Bottom of the lowest band, from local energies, in a tetragonal lattice with space group P4₂bc

A particle in the infinite continuum has H = −∇² + V, where

V = 0.3 C₁ − 0.2 C₂ − 0.2 C₃
C₁ = sin 2z
C₂ = cos 2x cos z − cos 2y cos z
C₃ = sin 2x sin y − sin x sin 2y

The coordinates are the phases bᵢ·r of the cell's reciprocal basis, so ∇² = ∂x² + ∂y² + 0.25∂z², with energies in units of ħ²b₁²/2m. Reciprocal vectors G = (h, j, l) have integer entries, and |G|² = h² + j² + 0.25l². Bound the least energy E₀, which is measured from V's mean.

Bounds are rounded outwards (lower ones down, upper ones up). Percentages come from the printed numbers.

Term by term V ≥ −(0.3×1 + 0.2×2 + 0.2×2) = −1.1, and subdividing the cell proves V ≥ v = −0.725. To improve on E₀ ≥ −0.725, write H = (∇ + ∇S)†·(∇ + ∇S) + ε, with S real and periodic. Here ε = V + ∇²S − |∇S|² is the local energy of exp(−S). The first term is nonnegative and annihilates exp(−S), so min ε ≤ E₀ ≤ max ε (Barta).

Build S from C₁, C₂ and C₃. Each symmetrized wave C below has −∇²C = tC, so its coefficient in ∇Cᵢ·∇Cⱼ is that in CᵢCⱼ times (tᵢ + tⱼ − t)/2.

wave | t | size at most
C₁ | 1 | 1
C₂ | 4.25 | 2
C₃ | 5 | 2
C₄ = cos 2z | 1 | 1
C₅ = cos x cos y | 2 | 1
C₆ = cos 2x + cos 2y | 4 | 2
C₇ = cos 4z | 4 | 1
C₈ = cos 2x sin z − cos 2y sin z | 4.25 | 2
C₉ = sin 2x sin y cos z + sin x sin 2y cos z | 5.25 | 2
C₁₀ = sin 2x sin y sin 2z − sin x sin 2y sin 2z | 6 | 2
C₁₁ = cos 2x sin 3z − cos 2y sin 3z | 6.25 | 2
C₁₂ = cos 2x cos 2y | 8 | 1
C₁₃ = cos 2x cos 2y cos 2z | 9 | 1
C₁₄ = cos 3x cos y + cos x cos 3y | 10 | 2
C₁₅ = sin 3x sin 2y cos z + sin 2x sin 3y cos z | 13.25 | 2
C₁₆ = cos 4x + cos 4y | 16 | 2
C₁₇ = cos 4x cos 2z + cos 4y cos 2z | 17 | 2
C₁₈ = sin 4x sin y cos z + sin x sin 4y cos z | 17.25 | 2
C₁₉ = cos 3x cos 3y | 18 | 1
C₂₀ = cos 4x cos 2y + cos 2x cos 4y | 20 | 2

C₁² = 1/2 − (1/2) C₇, so |∇C₁|² = 1/2 + (1/2) C₇
C₁C₂ = (1/2) C₈ + (1/2) C₁₁, so ∇C₁·∇C₂ = (1/4) C₈ − (1/4) C₁₁
C₁C₃ = C₁₀, so ∇C₁·∇C₃ = 0
C₂² = 1/2 + (1/2) C₄ − C₁₂ − C₁₃ + (1/4) C₁₆ + (1/4) C₁₇, so |∇C₂|² = 17/8 + (15/8) C₄ − (1/4) C₁₂ + (1/4) C₁₃ − (15/16) C₁₆ − (17/16) C₁₇
C₂C₃ = (1/2) C₉ − (1/2) C₁₅ + (1/2) C₁₈, so ∇C₂·∇C₃ = C₉ + C₁₅ − 2 C₁₈
C₃² = 1/2 − (1/2) C₅ − (1/4) C₆ + (1/2) C₁₄ − (1/4) C₁₆ − (1/2) C₁₉ + (1/4) C₂₀, so |∇C₃|² = 5/2 − 2 C₅ − (3/4) C₆ + (3/4) C₁₆ + 2 C₁₉ − (5/4) C₂₀

For S = s₁C₁ + s₂C₂ + s₃C₃, ε has mean −0.5 s₁² − 2.125 s₂² − 2.5 s₃², and its terms include C₁ times 0.3 − s₁, C₂ times −0.2 − 4.25 s₂ and C₃ times −0.2 − 5 s₃.

The coefficients 0.3, −4/85 and −0.04 would make ∇²S cancel V. Tuned for a term-by-term estimate, S = 0.3 C₁ − 0.047 C₂ − 0.04 C₃ gives
ε = −0.053694125 − 0.00025 C₂ − 0.004141875 C₄ + 0.0032 C₅ + 0.0012 C₆ − 0.045 C₇ + 0.00705 C₈ − 0.00376 C₉ − 0.00705 C₁₁ + 0.00055225 C₁₂ − 0.00055225 C₁₃ − 0.00376 C₁₅ + 0.0008709375 C₁₆ + 0.0023470625 C₁₇ + 0.00752 C₁₈ − 0.0032 C₁₉ + 0.002 C₂₀.
The waves add up to at most 0.12827 in size, so E₀ ≥ −0.1820.

Tuned for the true minimum, S = 0.25 C₁ − 0.046 C₂ − 0.039 C₃ gives
ε = −0.039549 + 0.05 C₁ − 0.0045 C₂ − 0.005 C₃ − 0.0039675 C₄ + 0.003042 C₅ + 0.00114075 C₆ − 0.03125 C₇ + 0.00575 C₈ − 0.003588 C₉ − 0.00575 C₁₁ + 0.000529 C₁₂ − 0.000529 C₁₃ − 0.003588 C₁₅ + 0.000843 C₁₆ + 0.00224825 C₁₇ + 0.007176 C₁₈ − 0.003042 C₁₉ + 0.00190125 C₂₀.
At (0, π/2, 3π/2), ε ≈ −0.0937, and subdivision proves −0.1063 ≤ ε ≤ 0.060 everywhere.

Since min ε is concave in S, it can be maximized numerically, and then proved by subdivision. The listed waves join S in order of their terms' sizes in the last ε above. The shortfall is measured from the upper end of −0.05209 ≤ E₀ ≤ −0.05208, which Ritz's method and a Schur complement give in 415 fully symmetric functions (the ground state is positive, so it has that symmetry).

waves in S | rounded coefficients of C₁, C₂, C₃ | E₀ ≥ | relative shortfall | time
C₁, C₂ and C₃ | 0.24, −0.045, −0.040 | −0.1061 | 104% | 0.1 s
+ C₇, C₁₈ | 0.28, −0.046, −0.040 | −0.0762 | 46% | 0.2 s
+ C₈, C₉, C₁₁ | 0.29, −0.047, −0.040 | −0.0676 | 30% | 0.3 s
+ C₄, C₅, C₁₅, C₁₇, C₂₀ | 0.29, −0.047, −0.040 | −0.0617 | 18% | 0.6 s
+ C₆, C₁₀, C₁₂, C₁₃, C₁₄, C₁₆, C₁₉ | 0.29, −0.047, −0.040 | −0.0577 | 11% | 0.7 s
+ 20 more from the previous row's ε | 0.29, −0.047, −0.040 | −0.0538 | 3.3% | 1.5 s

Add one wave to C₁, C₂ and C₃ and optimize again, for six of the 17 others. C₇ with a rounded coefficient of −0.0096 gives E₀ ≥ −0.0789 (removing 50% of the shortfall), C₉ with −0.00043 gives −0.1035 (4.8%) and C₁₈ with 0.00041 gives −0.1022 (7.2%). C₈, C₁₁ and C₁₅ each remove little or nothing.

Second-order perturbation theory gives −0.3²×(1/2)/1 − 0.2²×(1/2)/4.25 − 0.2²×(1/2)/5 ≈ −0.05371, which is provably too low, by about 3.1% of |E₀|.